Which orbitals give the best lower bound from a few operators: 5 electrons in 4 orbitals of the radical [CH]1C=N1 with its C2–H5 bond stretched to 1.90 Å

The radical C₂H₂N (SMILES [CH]1C=N1, with its heavy atoms numbered from the left), with its C2–H5 bond stretched from 1.06 to 1.90 Å. We keep 5 electrons in 4 atom-centred combinations of ROHF/6-31G orbitals of the doublet, and freeze the other 16. They are 1 = sp(C2→H5), 2 = s(H5), 3 = sp(N), 4 = p(N).

Let a_p and b_p remove an up and a down electron from orbital p, and E_pq = a_p†a_q + b_p†b_q. Then H = Σ h_pq E_pq + ½ Σ (pq|rs) (E_pq E_rs − δ_qr E_ps) is defined by these rounded integrals, with h_pq = h_qp and (pq|rs) = (qp|rs) = (rs|pq). Any others are set to zero. That can drop small repulsion integrals, apart from their mean field, which we add to h. With that and the rounding, this H is only a model of the active space. Energies are in millihartree.
h11 = −1781, h22 = −1343, h33 = −2382, h44 = −1939, h12 = −121, h13 = 4, h23 = 8
(11|11) = 704, (11|22) = 340, (11|33) = 250, (11|44) = 301, (22|22) = 643, (22|33) = 172, (22|44) = 190, (33|33) = 756, (33|44) = 588, (44|44) = 581
(12|12) = 7, (13|13) = 2, (14|14) = 9, (23|23) = 2, (34|34) = 94
(11|12) = −11, (22|12) = −9, (33|12) = −8, (33|13) = −8, (33|23) = 3, (44|12) = −8, (44|13) = −5
(13|23) = −2, (14|34) = −5, (24|34) = −2

E₀ is the lowest energy of this finite-basis H for 5 electrons with total spin 1/2. ⟨H⟩ is linear in the moments γ_pq = ⟨E_pq⟩ and Γ(pq|rs) = ⟨E_pq E_rs⟩ − δ_qr γ_ps, the spin-free one- and two-electron reduced density matrices (RDMs). As H is real, we can take the state to be real, with γ_pq = γ_qp and Γ(pq|rs) = Γ(rs|pq) = Γ(qp|sr). Minimizing ⟨H⟩ over all values of the moments that meet a chosen set of necessary conditions is a semidefinite program, and gives a lower bound (the variational 2-RDM method, or bootstrap).

Our operators are the excitations E_pq, the triplet excitations M_pq = √6 b_p†a_q, the singlet pairs S_pq = b_q a_p + b_p a_q, the triplet pairs T_pq = √6 a_q a_p, the hole pairs S† and T†, and c_p = √2 a_p and c†. The square roots only clear fractions. Averaging a state over all directions of its spin leaves γ and Γ unchanged, so we always do so, for trial states too. Then γ and Γ determine the averages of our operators' products. Normal ordering gives
⟨S_pq†S_rs⟩ = Γ(pr|qs) + Γ(ps|qr)
For holes, add 2δ_pq w_rs + 2δ_rs w_pq − δ_ps w_rq − δ_rq w_ps to each Γ(pq|rs), where w = δ − γ.

The N-representability conditions that we impose are:
- Sum rules, two for the number of electrons and one for the total spin: Σ γ_pp = 5, Σ_r Γ(pq|rr) = 4γ_pq and Σ Γ(pq|qp) = −4.
- Box bounds: 0 ≤ γ_pp ≤ 2, 0 ≤ Γ(pp|qq) ≤ 4, and any other γ is within ±1 and Γ within ±2.
- ⟨A†A⟩ ≥ 0 for each single operator A above.
- The square O†O has ⟨O†O⟩ ≥ 0 for every real combination O of the operators in a chosen basis, so that their moment matrix ⟨A†B⟩ is positive semidefinite. It has a block for each type of operator, and the constant 1 counts as type E. Complete blocks give the P (S, T), Q (S†, T†) and G (E, M) conditions.

This H is small enough to diagonalize, so we do that first. To make a trial state, we take the main kets of the exact lowest state, and optimize and round their amplitudes. This trial state, which we don't normalize, gives an upper bound. In its kets, pq creates the singlet pair a_p†b_q† + a_q†b_p†, pp creates a_p†b_p†, and a lone p creates a_p†.
ψ = 50|12 33 4⟩ + 41|11 33 4⟩ + 22|22 33 4⟩ − |11 23 4⟩
Its energy is U ≈ −6509.166, and its correlation energy, counted from the determinant of its most occupied natural orbitals, is 38. The orbitals hold 1.17, 0.83, 2.00 and 1.00 electrons. By the gap we mean U minus the lower bound, and by a gain or loss a rise or fall of the lower bound. We also solve with complete blocks beforehand, and use that bound and E₀ to judge our progress and decide when to stop.

We start with these operators in the basis:
Complete blocks: E, M
The bound is then −6524.28.

A complete block is the same condition in any orbitals, but a few operators are not, and nor are the box bounds. We add up to 16 operators in these orbitals, and then start again in localized orbitals that span the same space. To set that budget, we made a first run in each set of orbitals, not shown here. Each could go past 16 operators while its gap was still large, but had to stop once it had 28 or more. They added 5 and 6 respectively. We took the smallest number, but at least 16. At each step we look for single operators or small groups that would rule out the current minimizer, and shortlist them, mainly by cheap estimates that use ψ. We try each candidate by solving again, and keep the one that raises the bound most per operator. Those that we show or work through are picked afterwards: the winner, and a sample that favours large gains and violations. Choices are made before rounding, and ties or very near ties are broken arbitrarily. Gains, losses and computed bounds follow from the rounded gaps, so a very small gain or loss shows as zero. Moments, matrix entries, weights and other diagnostics are each rounded from unrounded values, so they can disagree in the last digits, or show as zero when small. Numbers are computed in floating point unless they are called proved. Proved bounds are rounded outwards, and the windows between them come from the printed numbers, as do percentages. By the minimizer we mean the optimal moments, taken near their analytic centre if they aren't unique.

The dual solution is a certificate: it writes ⟨H⟩ as the bound plus nonnegative terms, such as weighted squares. A term's slack is its value in ψ, so the slacks add up to the gap and show where the bound, or ψ, falls short. In a tight certificate, an operator's square can therefore have a large weight only if the operator nearly annihilates ψ. A certificate's split into squares isn't unique, so squares that we quote in different places can come from different splits.

Step 1. The gap is 15.11. We try 22 candidates, and show 8.
Slack in each block or other part of the certificate, leaving out any that rounds to zero: E 6.3, M 8.8.
(a) The minimizer has Γ(34|34) = −0.20 (0.00 in ψ; coefficient 94 in ⟨H⟩, counting every term with this moment), γ33 = 1.96, γ44 = 0.95, Γ(33|33) = 1.92 and Γ(44|44) = 0. For O = S33† + 0.8 S44†,
⟨O†O⟩ = [4 − 4γ33 + 2Γ(33|33)] + 0.64[4 − 4γ44 + 2Γ(44|44)] + 3.2Γ(34|34) = 0.00 + 0.13 − 0.64 = −0.51, against 0 in ψ.
Adding S33† and S44† gains 12.25.
(b) The minimizer has Γ(14|14) = −0.25 (0.00 in ψ; coefficient 9 in ⟨H⟩), Γ(13|13) = −0.10 (0.00 in ψ; coefficient 2 in ⟨H⟩), γ11 = 1.21 and Γ(11|11) = 0.52. For O = S44† + 0.9 S11† + 0.9 S33†,
⟨O†O⟩ = [4 − 4γ44 + 2Γ(44|44)] + 0.81[4 − 4γ11 + 2Γ(11|11)] + 0.81[4 − 4γ33 + 2Γ(33|33)] + 3.6Γ(14|14) + 3.6Γ(34|34) + 3.24Γ(13|13) = 0.20 + 0.16 + 0.00 − 0.90 − 0.72 − 0.32 = −1.58, against 0.22 in ψ.
Adding S11†, S33† and S44† gains 13.12.
(c) The minimizer has Γ(33|33) = 1.92 (2.00 in ψ) and Γ(23|33) = −0.07 (−0.01 in ψ; coefficient 6 in ⟨H⟩). For A = S33† and B = S23†,
⟨A†A⟩ = 4 − 4γ33 + 2Γ(33|33) = 0
⟨A†B⟩ = −2γ23 + 2Γ(23|33) = −0.034, ⟨B†B⟩ = 2 − γ22 − γ33 + Γ(22|33) + Γ(23|32) = 0.02
So O = A + 0.7B has ⟨O†O⟩ = −0.038, against 0.0003 in ψ.
Adding S23† and S33† gains 0.23.
Gains from other candidates: S22, S33 and S44 → 1.89; S33 and S44 → 1.05; S11† and S33† → 0.55; S12† and S33† → 0.62; S22†, S33† and S44† → 12.85.
We keep S33† and S44†. Since S33† puts an electron into the nearly full sp(N), it nearly annihilates ψ, and its square averages to about 0 there. The new certificate has S33† in the square of S33† + 0.35 S44†, with weight 66, and its cross terms with S33† supply all of the coefficient 94 of Γ(34|34) in ⟨H⟩.

Step 2. The gap is 2.861. We try 21 candidates, and show 10.
(a) The minimizer has Γ(14|14) = −0.19 (0.00 in ψ; coefficient 9 in ⟨H⟩), γ11 = 1.17, γ44 = 0.99, Γ(11|11) = 0.46 and Γ(44|44) = 0. For O = S44† + 0.7 S11†,
⟨O†O⟩ = [4 − 4γ44 + 2Γ(44|44)] + 0.49[4 − 4γ11 + 2Γ(11|11)] + 2.8Γ(14|14) = 0.04 + 0.12 − 0.53 = −0.37, against 0.13 in ψ.
Adding S11† gains 0.870.
(b) The minimizer has Γ(24|24) = −0.19 (0.00 in ψ; coefficient 0 in ⟨H⟩), γ22 = 0.84, γ44 = 0.995, Γ(22|22) = 0.14 and Γ(44|44) = 0. For O = S44† + 0.4 S22†,
⟨O†O⟩ = [4 − 4γ44 + 2Γ(44|44)] + 0.16[4 − 4γ22 + 2Γ(22|22)] + 1.6Γ(24|24) = 0.020 + 0.147 − 0.304 = −0.137, against 0.15 in ψ.
Adding S22† gains 0.604.
(c) The minimizer has Γ(24|24) = −0.19 (0.00 in ψ; coefficient 0 in ⟨H⟩). For A = S44†, B = S22† and C = S12†,
⟨A†A⟩ = 4 − 4γ44 + 2Γ(44|44) = 0.02
⟨A†B⟩ = 2Γ(24|24) = −0.39, ⟨B†B⟩ = 4 − 4γ22 + 2Γ(22|22) = 0.90
⟨A†C⟩ = 2Γ(14|24) = 0.06, ⟨B†C⟩ = −2γ12 + 2Γ(12|22) = −1.12, ⟨C†C⟩ = 2 − γ11 − γ22 + Γ(11|22) + Γ(12|21) = 1.39
So O = A + 0.8B + 0.5C has ⟨O†O⟩ = −0.52, against 0.034 in ψ.
Adding S12† and S22† gains 0.701, and separately they gain 0.124 and 0.604.
Gains from other candidates: S11, S12 and S44 → 0.834; S11 and S44 → 0.781; S12, S22 and S44 → 0.542; S22 and S44 → 0.539; S11†, S12† and S22† → 1.457; S13† → 0.180; S23† → 0.070.
We keep S11†, which puts a singlet pair into sp(C2→H5).

Step 3. The gap is 1.991. We try 18 candidates, and show 10.
Slack by part: single operators 0.04, E 1.26, M 0.61, S† 0.08.
(a) The minimizer has Γ(24|24) = −0.09 (0.00 in ψ; coefficient 0 in ⟨H⟩), Γ(11|22) = 0.72, Γ(12|21) = 0.68, Γ(12|22) = 0.31, Γ(14|24) = 0.06, Γ(22|22) = 0.14 and Γ(44|44) = 0. For O = S44 + 0.9 S22 − 0.4 S12,
⟨O†O⟩ = 2Γ(44|44) + 1.62Γ(22|22) + 0.16[Γ(11|22) + Γ(12|21)] + 3.6Γ(24|24) − 1.6Γ(14|24) − 1.44Γ(12|22) = 0.00 + 0.23 + 0.22 − 0.32 − 0.10 − 0.45 = −0.42, against less than 0.001 in ψ.
Adding S12, S22 and S44 gains 0.084.
(b) The minimizer has Γ(14|34) = 0.044 (0.00 in ψ; coefficient −10 in ⟨H⟩), γ11 = 1.17, γ33 = 2.00, γ44 = 0.994, Γ(11|33) = 2.33, Γ(13|31) = −1.16 and Γ(44|44) = 0. For O = S13† − 0.9 S44†,
⟨O†O⟩ = [2 − γ11 − γ33 + Γ(11|33) + Γ(13|31)] + 0.81[4 − 4γ44 + 2Γ(44|44)] − 3.6Γ(14|34) = 0.000 + 0.019 − 0.158 = −0.139, against 0 in ψ.
Adding S13† gains 0.402.
(c) The minimizer has Γ(13|13) = 0.011 (0.000 in ψ; coefficient 2 in ⟨H⟩), Γ(23|23) = −0.016 (0.000 in ψ; coefficient 2 in ⟨H⟩), γ22 = 0.845 (0.833 in ψ), γ11 = 1.166, γ33 = 1.995, Γ(11|11) = 0.464, Γ(12|12) = 0.249, Γ(22|22) = 0.140 and Γ(33|33) = 1.991. For O = S11† − S33† − 0.6 S22†,
⟨O†O⟩ = [4 − 4γ11 + 2Γ(11|11)] + [4 − 4γ33 + 2Γ(33|33)] + 0.36[4 − 4γ22 + 2Γ(22|22)] − 4Γ(13|13) − 2.4Γ(12|12) + 2.4Γ(23|23) = 0.264 + 0.002 + 0.324 − 0.044 − 0.598 − 0.038 = −0.090, against 0.0038 in ψ.
Adding S22† gains 0.504.
Gains from other candidates: S11 and S44 → 0.113; S12 and S44 → 0.040; S13 and S44 → 0.268; S22 and S44 → 0.081; S23 and S44 → 0.158; S12† → 0.425; S23† → 0.323.
We keep S22†, which puts a singlet pair into s(H5). To see why S11† and S22† go together, note that S11†|22 33 4⟩ = S22†|11 33 4⟩. These kets have amplitudes 22 and 41 in ψ, so they cancel in S11† − 0.54 S22†. Its square averages to less than 0.0001 in ψ, against 0.27 for S11† alone. The new certificate has S22† in the square of S11† − 0.55 S22† − 0.03 S33† + …, with weight 55.

In tables, O combines the new operators, and perhaps some already in the basis, so that its square has a negative average at the minimizer.

Step 4. The gap is 1.487. We try 15 candidates, and show 7.
The off-diagonal moments that lower the minimizer's energy most, relative to ψ, are Γ(14|41) = −0.65 (−0.58 in ψ; coefficient 9 in ⟨H⟩), γ23 = −0.046 (−0.011 in ψ; coefficient 16 in ⟨H⟩), Γ(14|34) = 0.05 (0.00 in ψ; coefficient −10 in ⟨H⟩) and Γ(13|33) = 0.040 (0.014 in ψ; coefficient −16 in ⟨H⟩).
add | O | ⟨O†O⟩ | in ψ | gain
S11, S12, S44 | S44 + 0.7 S11 − 0.6 S12 | −0.31 | 0.002 | 0.136
S11, S44 | S44 + 0.1 S11 | −0.0075 | 0.0094 | 0.122
S12, S22, S44 | S44 + 0.9 S22 − 0.5 S12 | −0.44 | 0.015 | 0.226
S13, S44 | S44 − 0.1 S13 | −0.0069 | 0.012 | 0.230
S12† | S33† − 0.7 S22† − 0.6 S12† | −0.037 | 0.0009 | 0.083
S13† | S13† − 0.9 S44† | −0.14 | 0 | 0.412
S23† | S23† − 0.8 S44† | −0.075 | 0.0006 | 0.331
We keep S13†, which puts a singlet pair into sp(C2→H5) and sp(N). Since S13† puts an electron into the nearly full sp(N), it nearly annihilates ψ, and its square averages to about 0 there. The new certificate has S13† in the square of S11† − 0.53 S22† + 0.48 S33† − 0.24 S13† + …, with weight 42.

With 5 operators added, the bound is −6510.241 and the gap is 1.075. We stop here, because little is left to gain in this way.

The sum-of-squares certificate for the conditions that we chose, rounded to rational numbers and verified in exact arithmetic, proves E₀ ≥ −6510.242. These are some of its main squares:
weight | operator | slack
293 | E22 + 0.47 E11 + 0.21 E12 − 1.06 + … | 0.31
70 | E11 − 0.43 E32 − 0.42 E12 − 0.34 E33 + … | 0.03
41 | M12 − 0.64 M21 + 0.58 M22 − 0.38 M11 + … | 0.31
The sum E11 + E22 counts the electrons in sp(C2→H5) and s(H5) together, and that number fluctuates much less than its parts: its variance is 0.0003 in ψ, against 0.27 for E22 alone.

With the trial state, we have proved −6510.242 ≤ E₀ ≤ −6509.166, a window of 1.076, or 2.8% of ψ's correlation energy. Our earlier diagonalization gave E₀ ≈ −6509.772, so the lower bound is off by 0.470 and the upper by 0.606.

Now take localized orbitals. In terms of the first set of orbitals χ, they are:
1 = σ(C2–H5) ≈ 0.78χ1 + 0.62χ2
2 = sp(N) ≈ χ3
3 = p(N) ≈ χ4
4 = σ*(C2–H5) ≈ 0.62χ1 − 0.78χ2
The integrals are rounded afresh, so E₀ may change a little:
h11 = −1730, h22 = −2382, h33 = −1939, h44 = −1394, h12 = 3, h14 = −186, h24 = 21
(11|11) = 509, (11|22) = 213, (11|33) = 250, (11|44) = 491, (22|22) = 755, (22|33) = 588, (22|44) = 211, (33|33) = 581, (33|44) = 241, (44|44) = 534
(13|13) = 6, (14|14) = 159, (23|23) = 94, (24|24) = 5, (34|34) = 4
(11|14) = 52, (11|24) = 6, (22|12) = −2, (22|14) = 40, (22|24) = −20, (33|12) = −2, (33|14) = 56, (33|24) = −11, (44|12) = −2, (44|14) = −17, (44|24) = 8
(12|14) = 4, (13|23) = −5, (13|34) = 4, (14|24) = −2, (23|34) = −3

As before, we first diagonalize H, solve with complete blocks, and make a trial state:
ψ = 100|11 22 3⟩ − 23|22 44 3⟩ − 5|14 22 3⟩ − 3|13 22 4⟩
Its energy is U ≈ −6508.292, and its correlation energy, counted from its first ket, is 37. The orbitals hold 1.90, 2.00, 1.00 and 0.10 electrons.

With the same starting basis, the bound is −6522.87.

Step 1. The gap is 14.58. We try 22 candidates, and show 8.
Terms with most slack, taking at most one from each block: the square of E23 + 0.19 E32 − 0.03 E13 − 0.03 E34 + … with weight 181 has 6.9; the square of M23 − 0.19 M32 − 0.05 M13 − 0.03 M34 + … with weight 20 has 2.3.
(a) The minimizer has Γ(23|23) = −0.20 (0.00 in ψ; coefficient 94 in ⟨H⟩), Γ(22|22) = 1.92 and Γ(33|33) = 0. For O = S33 + 0.1 S22,
⟨O†O⟩ = 2Γ(33|33) + 0.02Γ(22|22) + 0.4Γ(23|23) = 0.000 + 0.038 − 0.080 = −0.042, against 0.040 in ψ.
Adding S22 and S33 gains 1.07.
(b) The minimizer has γ22 = 1.96 and γ33 = 0.95. For O = S22† + 0.8 S33†,
⟨O†O⟩ = [4 − 4γ22 + 2Γ(22|22)] + 0.64[4 − 4γ33 + 2Γ(33|33)] + 3.2Γ(23|23) = 0.00 + 0.13 − 0.64 = −0.51, against 0 in ψ.
Adding S22† and S33† gains 12.27.
(c) The minimizer has Γ(44|44) = 0.032 (0.10 in ψ), Γ(11|11) = 1.89 and Γ(14|14) = −0.43. For O = S44 + 0.2 S11,
⟨O†O⟩ = 2Γ(44|44) + 0.08Γ(11|11) + 0.8Γ(14|14) = 0.064 + 0.151 − 0.344 = −0.129, against 0.003 in ψ.
Adding S11 and S44 gains 2.78.
Gains from other candidates: S11 and S33 → 1.04; S11†, S22† and S33† → 12.74; S11† and S33† → 0.83; S11†, S33† and S44† → 2.60; S22† and S44† → 0.80.
We keep S22† and S33†. The new certificate has S22† in the square of S22† + 0.22 S33†, with weight 106, and its cross terms with S22† supply all of the coefficient 94 of Γ(23|23) in ⟨H⟩.

Step 2. The gap is 2.309. We try 16 candidates, and show 6.
Slack by part: single operators 0.08, E 1.28, M 0.95.
Terms with most slack: the square of E23 − 0.85 E13 − 0.7 E34 − 0.24 E31 + … with weight 10 has 1.2; the square of M23 − 0.41 M13 − 0.34 M34 + 0.1 M31 + … with weight 6.4 has 0.6.
add | O | ⟨O†O⟩ | in ψ | gain
S11, S33, S44 | S33 + 0.9 S44 + 0.3 S11 | −1.0 | 0.03 | 0.993
S33, S44 | S33 + 0.8 S44 | −0.56 | 0.13 | 0.536
S11† | S33† + 0.8 S11† | −0.51 | 0.13 | 0.473
S11†, S44† | S33† + 0.9 S11† + 0.3 S44† | −1.0 | 0.03 | 1.231
S12† | S12† − 0.9 S33† | −0.063 | 0 | 0.048
S44† | S33† + 0.1 S44† | −0.042 | 0.038 | 0.512
We keep S11† and S44†. Note that S11†|22 44 3⟩ = S44†|11 22 3⟩. These kets have amplitudes −23 and 100 in ψ, so they cancel in S11† + 0.23 S44†. Its square averages to 0 in ψ, against 0.20 for S11† alone. The new certificate has S44† in the square of S11† + 0.71 S22† + 0.37 S33† + 0.26 S44†, with weight 7.0, and its cross terms with S44† supply 2.7 of the coefficient 4 of Γ(34|34) in ⟨H⟩.

Step 3. The gap is 1.078. We try 15 candidates, and show 6.
Slack by part: single operators 0.07, E 0.73, M 0.20, S† 0.08.
(a) The minimizer has Γ(34|34) = −0.087 (0.00 in ψ; coefficient 4 in ⟨H⟩), Γ(11|44) = 0.01, Γ(13|43) = −0.03, Γ(14|41) = 0.00, Γ(14|44) = 0.02, Γ(33|33) = 0 and Γ(44|44) = 0.11. For O = S33 + 0.5 S44 + 0.4 S14,
⟨O†O⟩ = 2Γ(33|33) + 0.5Γ(44|44) + 0.16[Γ(11|44) + Γ(14|41)] + 2Γ(34|34) + 1.6Γ(13|43) + 0.8Γ(14|44) = 0.000 + 0.055 + 0.002 − 0.174 − 0.048 + 0.016 = −0.149, against 0.063 in ψ.
Adding S14, S33 and S44 gains 0.275.
(b) The minimizer has Γ(13|43) = −0.030 (0.000 in ψ; coefficient 8 in ⟨H⟩). For O = S14 + S33,
⟨O†O⟩ = [Γ(11|44) + Γ(14|41)] + 2Γ(33|33) + 4Γ(13|43) = 0.010 + 0.000 − 0.120 = −0.110, against 0.005 in ψ.
Adding S14 and S33 gains 0.133.
(c) The minimizer has Γ(13|23) = 0.034 (0.000 in ψ; coefficient −10 in ⟨H⟩), γ11 = 1.89, γ22 = 2.00, γ33 = 0.998, Γ(11|22) = 3.78 and Γ(12|21) = −1.89. For O = S12† − S33†,
⟨O†O⟩ = [2 − γ11 − γ22 + Γ(11|22) + Γ(12|21)] + [4 − 4γ33 + 2Γ(33|33)] − 4Γ(13|23) = 0.000 + 0.008 − 0.136 = −0.128, against 0 in ψ.
Adding S12† gains 0.218.
Gains from other candidates: S33 and S44 → 0.065; S14† → 0.500; S24† → 0.045.
We keep S14†, which puts a singlet pair into σ(C2–H5) and σ*(C2–H5).

Step 4. The gap is 0.578. We try 12 candidates, and show 4.
Slack by part: E 0.27, M 0.17, S† 0.14.
(a) The minimizer has Γ(13|23) = 0.038 (0.00 in ψ; coefficient −10 in ⟨H⟩), γ11 = 1.89, γ22 = 2.00, γ33 = 0.998, Γ(11|22) = 3.79, Γ(12|21) = −1.89 and Γ(33|33) = 0. For O = S12† − S33†,
⟨O†O⟩ = [2 − γ11 − γ22 + Γ(11|22) + Γ(12|21)] + [4 − 4γ33 + 2Γ(33|33)] − 4Γ(13|23) = 0.010 + 0.008 − 0.152 = −0.134, against 0 in ψ.
Adding S12† gains 0.213.
(b) The minimizer has Γ(34|34) = −0.09 (0.00 in ψ; coefficient 4 in ⟨H⟩), Γ(11|11) = 1.89, Γ(13|13) = 0.02, Γ(14|14) = −0.44 and Γ(44|44) = 0.10. For O = S33 + S44 + 0.2 S11,
⟨O†O⟩ = 2Γ(33|33) + 2Γ(44|44) + 0.08Γ(11|11) + 4Γ(34|34) + 0.8Γ(13|13) + 0.8Γ(14|14) = 0.00 + 0.20 + 0.15 − 0.36 + 0.02 − 0.35 = −0.34, against 0.003 in ψ.
Adding S11, S33 and S44 gains 0.260.
Gains from other candidates: S11 and S44 → 0.150; S33 and S44 → 0.139.
We keep S12†, which puts a singlet pair into σ(C2–H5) and sp(N).

With 6 operators added, the bound is −6508.657 and the gap is 0.365. We stop here, because little is left to gain in this way.

The sum-of-squares certificate for the conditions that we chose, rounded to rational numbers and verified in exact arithmetic, proves E₀ ≥ −6508.657. These are some of its main squares:
weight | operator | slack
169 | E44 + 0.96 E11 − 0.42 E14 − 1.79 + … | 0.016
74 | M14 − 0.23 M41 − 0.05 M21 − 0.04 M44 + … | 0.062
73 | E14 + 0.23 E41 − 0.2 E22 + 0.32 + … | 0.008
The sum E11 + E44 counts the electrons in σ(C2–H5) and σ*(C2–H5) together, and that number fluctuates much less than its parts: its variance is 0 in ψ, against 0.19 for E44 alone.

With the trial state, we have proved −6508.657 ≤ E₀ ≤ −6508.291, a window of 0.366, or 1.0% of ψ's correlation energy. Our earlier diagonalization gave E₀ ≈ −6508.356, so the lower bound is off by 0.301 and the upper by 0.065.

Each set of orbitals has its own trial state, and complete blocks would leave them gaps of 0.677 and 0.126. So to compare them, we give how far each gap is above that:
operators added, at most | atom-centred orbitals | localized orbitals
0 | 14.43 | 14.45
1 | 14.43 | 14.45
2 | 2.184 | 2.183
4 | 0.810 | 0.952
5 | 0.398 | 0.452
6 | 0.398 | 0.239
The search in atom-centred orbitals stopped at 5 operators, so its column can't improve beyond that.